Hydrogen in a spherical cavity with a harmonic potential: hypervirial bounds

In atomic units, H = −½∇² − 1/r + 0.125r² acts in the 3D continuum region r < 3, with ψ = 0 at r = 3. Use moments of the density to locate E, the lowest level with ℓ = 2, and its force on the wall at r = R = 3, meaning −∂E/∂R at fixed potential. Levels are counted within that sector.

Bounds, including intermediate ones, are rounded outwards (lower ones down, upper ones up), and the e at which the search starts is rounded down. Gaps come from the printed numbers.

With r = 3x and e = 18E, u = r × (radial function) obeys −u″ + Qu = eu, where Q = 6/x² − 6/x + (81/4)x². Let ∫u² dx = 1 and w = u′(1)². For g(0) = 0, the commutator with g∂ + ∂g gives ⟨Dg⟩ = g(1)w, where Dg = ½g‴ + 2(e − Q)g′ − Q′g. So
  g = x: w = 2e + 6⟨1/x⟩ − 81⟨x²⟩
  g = x²: w = 4e⟨x⟩ − 12⟨1/x⟩ + 18 − (243/2)⟨x³⟩
  g = x³: w = 6e⟨x²⟩ − 21 + 30⟨x⟩ − 162⟨x⁴⟩
  g = x⁴: w = 8e⟨x³⟩ − 24⟨x⟩ + 42⟨x²⟩ − (405/2)⟨x⁵⟩
  g = x⁵: w = 10e⟨x⁴⟩ − 18⟨x²⟩ + 54⟨x³⟩ − 243⟨x⁶⟩
  g = x⁶: w = 12e⟨x⁵⟩ + 66⟨x⁴⟩ − (567/2)⟨x⁷⟩
  g = x⁷: w = 14e⟨x⁶⟩ + 33⟨x⁴⟩ + 78⟨x⁵⟩ − 324⟨x⁸⟩
  g = x⁸: w = 16e⟨x⁷⟩ + 84⟨x⁵⟩ + 90⟨x⁶⟩ − (729/2)⟨x⁹⟩
If Dg > 0 inside and g(1) ≤ 0, the two sides have opposite signs, so no level has that e. Dg is linear in e, so checking two energies excludes all between. The windows below are placed knowing the levels, from local-energy bounds.

The term 0.125r² is at least 0. Removing the wall at r = 3 lowers every level, to the Coulomb level n = 2 + 1 = 3, so E ≥ −1²/(2·3²) ≥ −0.05556. The search therefore starts at e = −2.

g = x − 2x² + x³ has g(1) = 0 and
  x·Dg = e(2x − 8x² + 6x³) + 30 − 57x + 30x² − 81x³ + 243x⁴ − 162x⁵.
At e = −2 that is 30 − 61x + 46x² − 93x³ + 243x⁴ − 162x⁵, which stays above 2.9 on 0 < x < 1, coming closest near x = 1.
At e = 14 that is 30 − 29x − 82x² + 3x³ + 243x⁴ − 162x⁵, which stays above 1.6 on 0 < x < 1, coming closest near x = 0.70.
This excludes −2 ≤ e ≤ 14.

g = x − 4x³ + 3x⁴ has g(1) = 0 and
  x·Dg = e(2x − 24x³ + 24x⁴) + 6 + 84x − 192x² + 45x³ + 648x⁵ − (1215/2)x⁶.
At e = 14 that is 6 + 112x − 192x² − 291x³ + 336x⁴ + 648x⁵ − (1215/2)x⁶, which stays above 5.9 on 0 < x < 1, coming closest near x = 0.
At e = 19 that is 6 + 122x − 192x² − 411x³ + 456x⁴ + 648x⁵ − (1215/2)x⁶, which stays above 2 on 0 < x < 1, coming closest near x = 0.64.
This excludes 14 ≤ e ≤ 19.

g = x − 11x⁴ + 15x⁵ − 5x⁶ has g(1) = 0 and
  x·Dg = e(2x − 88x⁴ + 150x⁵ − 60x⁶) + 6 + 264x² − 813x³ + 810x⁴ − 330x⁵ + (4455/2)x⁶ − 3645x⁷ + (2835/2)x⁸.
At e = 19 that is 6 + 38x + 264x² − 813x³ − 862x⁴ + 2520x⁵ + (2175/2)x⁶ − 3645x⁷ + (2835/2)x⁸, which stays above 4.9 on 0 < x < 1, coming closest near x = 0.60.
At e = 22 that is 6 + 44x + 264x² − 813x³ − 1126x⁴ + 2970x⁵ + (1815/2)x⁶ − 3645x⁷ + (2835/2)x⁸, which stays above 0.83 on 0 < x < 1, coming closest near x = 0.62.
This excludes 19 ≤ e ≤ 22.

g = x − 17x² + 147x³ − 674x⁴ + 1587x⁵ − 1943x⁶ + 1181x⁷ − 282x⁸ has g(1) = 0 and
  x·Dg = e(2x − 68x² + 882x³ − 5392x⁴ + 15870x⁵ − 23316x⁶ + 16534x⁷ − 4512x⁸) + 210 − 3393x + 20586x² − 56955x³ + (175527/2)x⁴ − 113079x⁵ + 204915x⁶ − 411021x⁷ + (1101681/2)x⁸ − 382644x⁹ + 102789x¹⁰.
At e = 45 that is 210 − 3303x + 17526x² − 17265x³ − (309753/2)x⁴ + 601071x⁵ − 844305x⁶ + 333009x⁷ + (695601/2)x⁸ − 382644x⁹ + 102789x¹⁰, which stays above 0.51 on 0 < x < 1, coming closest near x = 0.76.
At e = 49 that is 210 − 3295x + 17254x² − 13737x³ − (352889/2)x⁴ + 664551x⁵ − 937569x⁶ + 399145x⁷ + (659505/2)x⁸ − 382644x⁹ + 102789x¹⁰, which stays above 1.6 on 0 < x < 1, coming closest near x = 0.41.
This excludes 45 ≤ e ≤ 49.

Local-energy bounds show that the lowest level is the only one between e = 22 and 45, with the next Δ ≈ 46.4 higher. For each degree of g, linear programs extend chains of excluded windows inwards from those two values until the steps become small, each aimed part of the way to the known level and checked exactly. On what is left, any g with g(1) = 1 puts w between the extremes of Dg.
degree | new windows | e ≥ | e ≤ | gap/Δ | w ≥ | w ≤ | seconds
4 | 0 | 22 | 45 | 0.50 | 22 | 70 | 0.06
6 | 1 | 24 | 45 | 0.45 | 28 | 70 | 0.09
8 | 9 | 30.1 | 34.6 | 0.097 | 38.9 | 47.9 | 0.3
10 | 11 | 31.16 | 31.75 | 0.013 | 40.9 | 42.2 | 0.3
12 | 14 | 31.482 | 31.563 | 0.0017 | 41.58 | 41.75 | 0.6
14 | 11 | 31.5078 | 31.5158 | 1.7e-4 | 41.630 | 41.647 | 0.6
16 | 15 | 31.51343 | 31.51374 | 6.7e-6 | 41.64213 | 41.64274 | 1
The best of these give 1.750746 ≤ E ≤ 1.750764, and the force w/(2R³) = w/54 lies between 0.771150 and 0.771162.

The eigenfunction has e ≈ 31.51, ⟨1/x⟩ ≈ 1.753, ⟨x⟩ ≈ 0.6106 and ⟨x²⟩ ≈ 0.3939 (uncertified), so the first relation reads w ≈ 63.02 + 10.52 − 31.91 ≈ 41.6.